Weighted Anderson clusters for a spin-½ Heisenberg strip with five sites per cell

Each cell n ∈ ℤ has spins aₙ, bₙ, cₙ, dₙ and fₙ of length ½ (ħ = 1), and

H = Σₙ [aₙ·cₙ + aₙ·dₙ + fₙ·cₙ₊₁ + bₙ·fₙ + dₙ·bₙ₊₁ + cₙ·aₙ₊₁].

Bound the ground-state energy per cell, e, by sharing each coupling among its copies in a finite cluster, equally and then optimally.

Gaps come from the printed, rounded bounds.

If the translates of K add up to H, then e is at least K's lowest level. All bounds are verified and rounded outwards. On the consecutive sites c₁, d₁, f₁, a₂, b₂, c₂, d₂, f₂ (written c₁…f₂), equal shares give

K = a₂·c₂ + a₂·d₂ + f₁·c₂ + b₂·f₂ + d₁·b₂ + c₁·a₂.

The sectors of K begin at −2.855 for total spin 0 (14 multiplets), −2.855 for 1 (28), −2.085 for 2 (20), −0.585 for 3 (7) and 1.5 for 4 (1). The lowest is a root of 2λ³ + 10λ² + 14λ + 5. So e ≥ −2.855.

On a₁…d₂, equal shares give

K = (1/2) (a₁·c₁ + a₂·c₂ + a₁·d₁ + a₂·d₂) + f₁·c₂ + b₁·f₁ + d₁·b₂ + c₁·a₂.

The sectors of K begin at −2.8552 for total spin ½ (42 multiplets), −2.650 for 3/2 (48), −1.476 for 5/2 (27), −0.119 for 7/2 (8) and 1.5 for 9/2 (1). So e ≥ −2.856.

The lowest multiplet has ⟨a₁·c₁⟩ = −0.48 and ⟨a₂·c₂⟩ = −0.26; ⟨a₁·d₁⟩ = −0.19 and ⟨a₂·d₂⟩ = −0.42. To first order, moving part of a positive coupling to a copy with a higher mean raises the level. Optimizing and rounding gives

K = 0.2 a₁·c₁ + 0.8 a₂·c₂ + 0.6 a₁·d₁ + 0.4 a₂·d₂ + f₁·c₂ + b₁·f₁ + d₁·b₂ + c₁·a₂.

The sectors of K begin at −2.813 for total spin ½, −2.732 for 3/2, −1.504 for 5/2, −0.250 for 7/2 and 1.5 for 9/2. So e ≥ −2.813.

Matrix-product states of bond dimension χ give e ≤ −1.568 (χ = 2), −1.963 (χ = 4), −2.163 (χ = 8), −2.292 (χ = 16), −2.332 (χ = 32) and −2.340 (χ = 48). For 12 of the 29 clusters tried, picked by their results, the table has the lower bound with equal shares, that level's total spin, and the bound with optimized shares. A gap is the distance to −2.340 as a fraction of |e| ≈ 2.340.

cluster | spins | states | equal shares | total spin | gap | optimized | gap | time
c₁…f₂ | 8 | 256 | −2.855 | degenerate | 22% | −2.855 | 22% | 0.01 s
b₁…f₂ | 9 | 512 | −2.758 | degenerate | 18% | −2.754 | 18% | 0.03 s
a₁…f₂ | 10 | 1024 | −2.742 | 1 | 17% | −2.708 | 16% | 0.07 s
b₁…a₃ | 10 | 1024 | −2.747 | degenerate | 17% | −2.706 | 16% | 0.05 s
c₁…b₃ | 10 | 1024 | −2.747 | degenerate | 17% | −2.706 | 16% | 0.05 s
d₁…c₃ | 10 | 1024 | −2.742 | 1 | 17% | −2.708 | 16% | 0.06 s
f₁…d₃ | 10 | 1024 | −2.844 | 0 | 22% | −2.793 | 19% | 0.05 s
a₁…a₃ | 11 | 2048 | −2.712 | ½ | 16% | −2.635 | 13% | 0.09 s
d₁…d₃ | 11 | 2048 | −2.636 | ½ | 13% | −2.629 | 12% | 0.1 s
c₁…d₃ | 12 | 4096 | −2.744 | 0 | 17% | −2.625 | 12% | 0.2 s
c₁…f₃ | 13 | 8192 | −2.692 | ½ | 15% | −2.563 | 9.5% | 0.3 s
b₁…f₃ | 14 | 16384 | −2.660 | 1 | 14% | −2.513 | 7.4% | 1 s

So −2.513 ≤ e ≤ −2.340. The lower bound comes from the row b₁…f₃, whose shares are listed below. On a₁…a₃ optimizing gains 0.077. With the rest kept equal, reweighting aₙ·cₙ alone recovers 96% of the unrounded gain; aₙ·dₙ alone, 59%; bₙ·fₙ alone, 21%; cₙ·aₙ₊₁ alone, 27% (separate gains need not add up).

On b₁…f₃, the rounded shares below, listed from left to right, prove e ≥ −2.513. At the optimum, some state of the lowest level gives all copies of a term one mean. The means are uncertified.

term | copies' means at equal shares | new shares | common mean at the optimum | trial state
aₙ·cₙ | −0.28, −0.24 | 0.79, 0.21 | −0.310 | −0.290
aₙ·dₙ | −0.31, −0.59 | 0.79, 0.21 | −0.409 | −0.421
fₙ·cₙ₊₁ | −0.44, −0.65 | 0.88, 0.12 | −0.461 | −0.421
bₙ·fₙ | −0.50, −0.17, −0.45 | 0.36, 0.11, 0.53 | −0.468 | −0.446
dₙ·bₙ₊₁ | −0.72, −0.51 | 0.04, 0.96 | −0.494 | −0.446
cₙ·aₙ₊₁ | −0.54, −0.28 | 0.34, 0.66 | −0.370 | −0.316

Periodic rings have the uncertified energies per cell −2.2536 for 2 cells (above [−2.513, −2.340]) and −2.1948 for 3 (above).

With coupling J on cₙ·aₙ₊₁, the cluster a₁…d₂ has these rounded best shares. The upper bounds use χ ≤ 16.

J | equal-share bound | shares of aₙ·cₙ | aₙ·dₙ | e ≥ | e ≤
0.25 | −2.627 | 0, 1 | 0.5, 0.5 | −2.533 | −2.188
0.5 | −2.671 | 0.1, 0.9 | 0.6, 0.4 | −2.588 | −2.205
1.5 | −3.133 | 0.25, 0.75 | 0.5, 0.5 | −3.112 | −2.466
2 | −3.455 | 0.1, 0.9 | 0.4, 0.6 | −3.438 | −2.754